Completing the square for H₈⁷⁺ as a heptagonal pyramid

Nuclei 1–7 (charge 1) are at height z = 0, 1.38 from the z axis, at azimuths 0°, 360/7°, …, 2160/7°; nucleus 8 (charge 1) is at (0,0,0.96). They are held fixed. An electron in ℝ³, at distances r₁, …, r₈ from them, has H = −½Δ − 1/r₁ − … − 1/r₈ in atomic units. We bound its ground energy E from below by an inequality that holds point by point.

Bounds are rounded outwards (lower ones down, upper ones up). Gaps, and the percentages of them closed, come from the printed numbers.

For any real vector field F, ‖∇ψ + Fψ‖² ≥ 0 shows that E is at least the infimum of W = V + ½div F − ½|F|², V being H's potential. With unit vectors uᵢ pointing away from the nuclei, div uᵢ = 2/rᵢ. So F = u₁ + u₂ + u₃ + u₄ + u₅ + u₆ + u₇ + u₈ cancels V exactly, but reaches |F| = 8 far away and proves only E ≥ −32.

The point group C₇v makes the sites within {1–7} equivalent. The distances are
site | to 1 | to 2 | to 3 | to 4 | to 5 | to 6 | to 7 | to 8
1 | 0 | 1.20 | 2.16 | 2.69 | 2.69 | 2.16 | 1.20 | 1.68
8 | 1.68 | 1.68 | 1.68 | 1.68 | 1.68 | 1.68 | 1.68 | 0

Keep those cusps but let F = Σ fᵢuᵢ weaken with tᵢ = rᵢ/(rᵢ + 1.5). Then V + ½div F = Σ [(fᵢ − Zᵢ)/rᵢ + ½uᵢ·∇fᵢ], Zᵢ being the charges. Tuning the coefficients, and then searching among round ones nearby, gives
f₁ = 1 − 1.9t₁ − 4.6t₁² + 1.6t₁(t₂+t₇) + 3t₁(t₃+t₆) − 2t₁(t₄+t₅) + 0.6t₁t₈,
f₈ = 1 − 2.1t₈ − 2.8t₈² + 0.6t₈(t₁+t₂+t₃+t₄+t₅+t₆+t₇),
and the others by symmetry. Far away every t is 1, so Σ fᵢ = 7×0.3 + 0.3 = 2.4 and W = −2.88. At some nearer points, in floating point, with W from the two rounded columns before it:
point | all tᵢ | all fᵢ | V + ½div F | ½F² | W
centroid | 0.48 0.48 0.48 0.48 0.48 0.48 0.48 0.36 | 0.33 0.33 0.33 0.33 0.33 0.33 0.33 0.61 | −5.156 | 0.084 | −5.240
midway 1–2 | 0.29 0.29 0.52 0.61 0.64 0.61 0.52 0.51 | 0.80 0.80 −0.08 0.10 0.64 0.10 −0.08 0.26 | −4.530 | 0.441 | −4.971
midway 1–8 | 0.36 0.44 0.54 0.58 0.58 0.54 0.44 0.36 | 0.63 0.36 0.11 0.28 0.28 0.11 0.36 0.63 | −4.926 | 0.267 | −5.193
midway 1–3 | 0.42 0.26 0.42 0.54 0.59 0.59 0.54 0.46 | 0.37 0.85 0.37 −0.02 0.41 0.41 −0.02 0.36 | −4.996 | 0.049 | −5.045
midway 1–4 | 0.47 0.43 0.43 0.47 0.51 0.53 0.51 0.40 | 0.32 0.44 0.44 0.32 0.28 0.31 0.28 0.51 | −5.093 | 0.127 | −5.220
At a nucleus W stays finite, but can depend on the direction of approach: −4.52 ± 0.49 at 1 and −4.91 ± 0.23 at 8. The lowest value that a search finds is −5.304, at the distances 1.8, 1.8, 1.8, 1.8, 1.8, 1.8, 1.8, 0.23 from the nuclei. Points prove nothing between them, so interval arithmetic covers space, up to symmetry, with about 40000 boxes, and proves W ≥ −5.31 in all of them and beyond. Hence E ≥ −5.31.

W is concave in the coefficients, so tuning them is a convex problem. The proved floors below come from unrounded coefficients, tuned with a penalty on their size and a margin far away to spare boxes; the last column is the optimum without those, on sample points and uncertified. If ten million boxes give no proof, the penalty is raised, and the table counts only the last try. Gaps are measured from the top of −5.1109 ≤ E ≤ −5.1094, which 18 Sturmian shells give in 2.1 s.
terms in fᵢ | coefficients | E ≥ | gap/(−E) | boxes | time | optimum
tᵢ | 2 | −7.04 | 38% | 1000 | 0.3 s | −6.96
up to tᵢ² | 4 | −6.98 | 37% | 2000 | 0.3 s | −6.92
up to tᵢ⁴ | 8 | −5.58 | 9.2% | 20000 | 0.4 s | −5.54
up to tᵢ², tᵢtⱼ | 9 | −5.26 | 2.9% | 90000 | 1.4 s | −5.24
up to tᵢ³, tᵢtⱼ | 11 | −5.165 | 1.1% | 700000 | 6.0 s | −5.163
up to tᵢ⁴, tᵢtⱼ, tᵢ²tⱼ, tᵢtⱼ² | 23 | −5.148 | 0.76% | 2000000 | 12 s | −5.135

From the optimum −6.92, two more powers of tᵢ close 76% of the gap, and the products tᵢtⱼ instead close 93%. Leaving out one product and its symmetric partners lowers the optimum −5.24 to −5.52 for t₁t₈ (1.68 apart), but widens the fourth row's optimal gap by under a fifth for t₁t₂ (1.20 apart), t₁t₃ (2.16 apart) or t₁t₄ (2.69 apart).